Magnetization curves of an Ising model on the hcp lattice, with J₁, J₁′, J₂, J₃ and J₄

The infinite hcp lattice consists of the integer points (x, y, z) with x − y ≡ 0 mod 3 for even z and x − y ≡ 1 mod 3 for odd z, with metric R² = x² + xy + y² + 2z². Each site has a spin σ = ±1, and H = Σ J σᵢσⱼ, counting each pair once, with couplings labelled by symmetry class.

class | R² | example | pairs per site
1 | 3 | (0,0,0) to (1,1,0), Δz = 0 | 3
1′ | 3 | (0,0,0) to (1,0,1), Δz = ±1 | 3
2 | 6 | (0,0,0) to (0,2,1) | 3
3 | 8 | (0,0,0) to (0,0,2) | 1
4 | 9 | (0,0,0) to (2,1,1), Δz = ±1 | 6

Bound the least energy per site E₀ at each magnetization M from 0 to 1, for (J₁, J₁′, J₂, J₃, J₄) = (−10, 3, 2, 3, 1), (8, 6, −5, 2, 4) and (20, 20, 10, 3, 4).

With spatial averages M = ⟨σ⟩ and C = ⟨σᵢσⱼ⟩, the energy per site is E = 3J₁C₁ + 3J₁′C₁′ + 3J₂C₂ + J₃C₃ + 6J₄C₄. An inequality that holds in every state of a small cluster can be averaged over all the cluster's symmetry images. That makes it a linear constraint on these moments in any configuration, periodic or not. Below, a, b, c, … are the values on a cluster's sites, in order, and brackets give the classes of their pairs. Coexisting domains of two structures attain the chord between their points (M, E). Kanamori's method proves a chord to be E₀ by writing E minus the chord as a sum of nonnegative terms.

For (−10, 3, 2, 3, 1), E = −30C₁ + 9C₁′ + 6C₂ + 3C₃ + 6C₄. A search of periodic cells suggests these structures, with moments (M, C₁, C₁′, C₂, C₃, C₄):
I: σ = −1 only where z ≡ 0 mod 2 (2-site cell); (0, 1, −1, −1, 1, −1); E = −48
II: σ = −1 only where z ≡ 0 mod 3 (6-site cell); (1/3, 1, −1/3, −1/3, −1/3, −1/3); E = −38
III: σ = +1 everywhere; (1, 1, 1, 1, 1, 1); E = −6

On the pair a (0,0,0), b (2,1,1) [in class 4], L₁ = ⟨(1−a)(1−b)⟩ = 1 − 2M + C₄ ≥ 0.
On (0,0,0), (1,0,1) [in class 1′], L₂ = ⟨(1−a)(1−b)⟩ = 1 − 2M + C₁′ ≥ 0.
On the triangle a (0,0,0), b (0,2,1), c (0,0,2) [ab, bc in class 2; ac in 3], ⟨(a+b+c)²⟩ = 3 + 4C₂ + 2C₃ ≥ 1, as the sum is odd, so L₃ = 1 + 2C₂ + C₃ ≥ 0.
Chord I–II is exact, as E − (30M − 48) = 6L₁ + 9L₂ + 3L₃ + 30(1 − C₁) ≥ 0.
On (0,0,0), (0,0,2) [in class 3], L₄ = ⟨(1−a)(1−b)⟩ = 1 − 2M + C₃ ≥ 0.
On (0,0,0), (0,2,1) [in class 2], L₅ = ⟨(1−a)(1−b)⟩ = 1 − 2M + C₂ ≥ 0.
Chord II–III is exact, as E − (48M − 54) = 6L₁ + 9L₂ + 3L₄ + 6L₅ + 30(1 − C₁) ≥ 0.

So in a field, with energy E − hM, M = 0 for 0 < h < 30, M = 1/3 for 30 < h < 48 and M = 1 for h > 48. A linear program at fixed M also bounds E₀, starting from the range that the one-site moment leaves each term alone (Fréchet's inequalities). The table gives its bound at the M of I and II as larger clusters are admitted, and the worst gap there, relative to the 48 by which I beats a random arrangement with the same M, which has E = 0.

M | 0 | 1/3 | gap
each term alone (Fréchet) | −54 | −38 | 13%
plus L on ≤ 3 sites | −48 | −38 | 0

For (8, 6, −5, 2, 4), E = 24C₁ + 18C₁′ − 15C₂ + 2C₃ + 24C₄. The candidates are:
IV: σ = −1 only where x + y ≡ 0 mod 2 (4-site cell, B19 order); (0, −1/3, −1/3, 1, 1, −1/3); E = −35
V: σ = −1 only at (0,0,0), (0,2,1), with periods (0,0,2), (2,2,0), (−2,4,0) (8-site cell, D0₁₉ order); (1/2, 0, 0, 1, 1, 0); E = −13
III: M = 1, E = 53

On (0,0,0), (2,1,1), (0,2,1) [bc in 1; ac in 2; ab in 4], (a+b−c)² ≥ 1 gives L₆ = 1 − C₁ − C₂ + C₄ ≥ 0.
On (0,0,0), (1,1,0), (0,2,1) [ab in 1; bc in 1′; ac in 2], (b+c−a)² ≥ 1 gives L₇ = 1 − C₁ + C₁′ − C₂ ≥ 0.
On the sites of L₃, (a−b+c)² ≥ 1 gives L₈ = 1 − 2C₂ + C₃ ≥ 0.
On the tetrahedron a (0,0,0), b (1,1,0), c (−1,2,0), d (0,−1,1) [ab, ac, bc in 1; ad in 1′; bd, cd in 4], ⟨(a+b+c+d−1)²⟩ = 5 − 8M + 6C₁ + 2C₁′ + 4C₄ ≥ 1, so L₉ = 2 − 4M + 3C₁ + C₁′ + 2C₄ ≥ 0.
Chord IV–V is exact, as E − (44M − 35) = 2L₆ + 7L₇ + 2L₈ + 11L₉ + 2(1 − C₂) ≥ 0.
On (0,0,0), (1,1,0) [in class 1], L₁₀ = ⟨(1−a)(1−b)⟩ = 1 − 2M + C₁ ≥ 0.
Chord V–III is exact, as E − (132M − 79) = 24L₁ + 18L₂ + 2L₈ + 24L₁₀ + 11(1 − C₂) ≥ 0.
So M = 0 for 0 < h < 44, M = 1/2 for 44 < h < 132 and M = 1 for h > 132. At M = 0 the linear program's bound, with Fréchet's inequalities always kept, drops from −35 to −37 without L₆, −203/5 without L₇, −39 without L₈ and −79 without L₉. No other single L matters there.

For (20, 20, 10, 3, 4), E = 60C₁ + 60C₁′ + 30C₂ + 3C₃ + 24C₄. The candidates are:
I: M = 0, E = −51
VI: σ = −1 only where 2x − z ≡ 1, 3 mod 6 (6-site cell); (1/3, 1/3, −1/3, −1/3, 1/3, −1/3); E = −17
VII: σ = −1 only where 2x + 2y + z ≡ 0 mod 4 (4-site cell); (1/2, 1/3, 0, 0, 0, 0); E = 20
VIII: σ = −1 only where 2x − z ≡ 1 mod 6 (6-site cell); (2/3, 1/3, 1/3, 1/3, 1/3, 1/3); E = 59
III: M = 1, E = 177

On the rectangle a (2,−1,0), b (0,0,0), c (2,1,1), d (0,2,1) [ab, cd in 1; ac, bd in 2; ad, bc in 4], ⟨(a+b+c+d−1)²⟩ = 5 − 8M + 4C₁ + 4C₂ + 4C₄ ≥ 1, so L₁₁ = 1 − 2M + C₁ + C₂ + C₄ ≥ 0.
On the tetrahedron a (1,0,−1), b (0,0,0), c (1,1,0), d (1,0,1) [bc in 1; ab, ac, bd, cd in 1′; ad in 3], ⟨(a+b+c+d−1)²⟩ = 5 − 8M + 2C₁ + 8C₁′ + 2C₃ ≥ 1, so L₁₂ = 2 − 4M + C₁ + 4C₁′ + C₃ ≥ 0.
On the rhombus a (0,0,0), b (1,1,0), c (0,−1,1), d (1,0,1) [ab, cd in 1; ac, ad, bd in 1′; bc in 4], ⟨(a+b+c+d−1)²⟩ = 5 − 8M + 4C₁ + 6C₁′ + 2C₄ ≥ 1, so L₁₃ = 2 − 4M + 2C₁ + 3C₁′ + C₄ ≥ 0.
On the regular octahedron a (0,0,0), b (1,1,0), c (−1,2,0), d (1,0,1), e (−1,1,1), f (0,2,1) [ab, ac, bc, de, df, ef in 1; ad, ae, bd, bf, ce, cf in 1′; af, be, cd in 2], ⟨(a+b+c+d+e+f−1)²⟩ = 7 − 12M + 12C₁ + 12C₁′ + 6C₂ ≥ 1, so L₁₄ = 1 − 2M + 2C₁ + 2C₁′ + C₂ ≥ 0.
Chord I–VI is exact, as E − (102M − 51) = 3L₁ + 15L₁₁ + 3L₁₂ + 6L₁₃ + 15L₁₄ ≥ 0.
On a (0,0,0), b (1,0,1), c (2,1,1), d (0,2,1), e (0,0,2) [bc, bd, cd in 1; ab, be in 1′; ad, de in 2; ae in 3; ac, ce in 4], ⟨(a+b+c+d+e−2)²⟩ = 9 − 20M + 6C₁ + 4C₁′ + 4C₂ + 2C₃ + 4C₄ ≥ 1, so L₁₅ = 4 − 10M + 3C₁ + 2C₁′ + 2C₂ + C₃ + 2C₄ ≥ 0.
On the triangular bipyramid a (1,0,−1), b (2,−1,0), c (0,0,0), d (1,1,0), e (1,0,1) [bc, bd, cd in 1; ab, ac, ad, be, ce, de in 1′; ae in 3], ⟨(a+b+c+d+e−2)²⟩ = 9 − 20M + 6C₁ + 12C₁′ + 2C₃ ≥ 1, so L₁₆ = 4 − 10M + 3C₁ + 6C₁′ + C₃ ≥ 0.
On the sites of L₁₄, ⟨(a+b+c+d+e+f−3)²⟩ = 15 − 36M + 12C₁ + 12C₁′ + 6C₂ ≥ 1, so L₁₇ = 7 − 18M + 6C₁ + 6C₁′ + 3C₂ ≥ 0.
Chord VI–VII is exact, as E − (222M − 91) = (39/2)L₁ + (9/4)L₁₅ + (3/4)L₁₆ + (17/2)L₁₇ ≥ 0.
Chord VII–VIII is exact, as E − (234M − 97) = 24L₁ + 3L₄ + 10L₁₇ ≥ 0.
Chord VIII–III is exact, as E − (354M − 177) = 24L₁ + 60L₂ + 3L₄ + 30L₅ + 60L₁₀ ≥ 0.
So M = 0 for 0 < h < 102, M = 1/3 for 102 < h < 222, M = 1/2 for 222 < h < 234, M = 2/3 for 234 < h < 354 and M = 1 for h > 354. At M = 0 the linear program's bound drops from −51 to −381/7 without L₁₁, −267/5 without L₁₃ and −67 without L₁₄. No other single L matters there.

The searches whose results were kept took 0.06 s, with candidate clusters and inequalities already listed.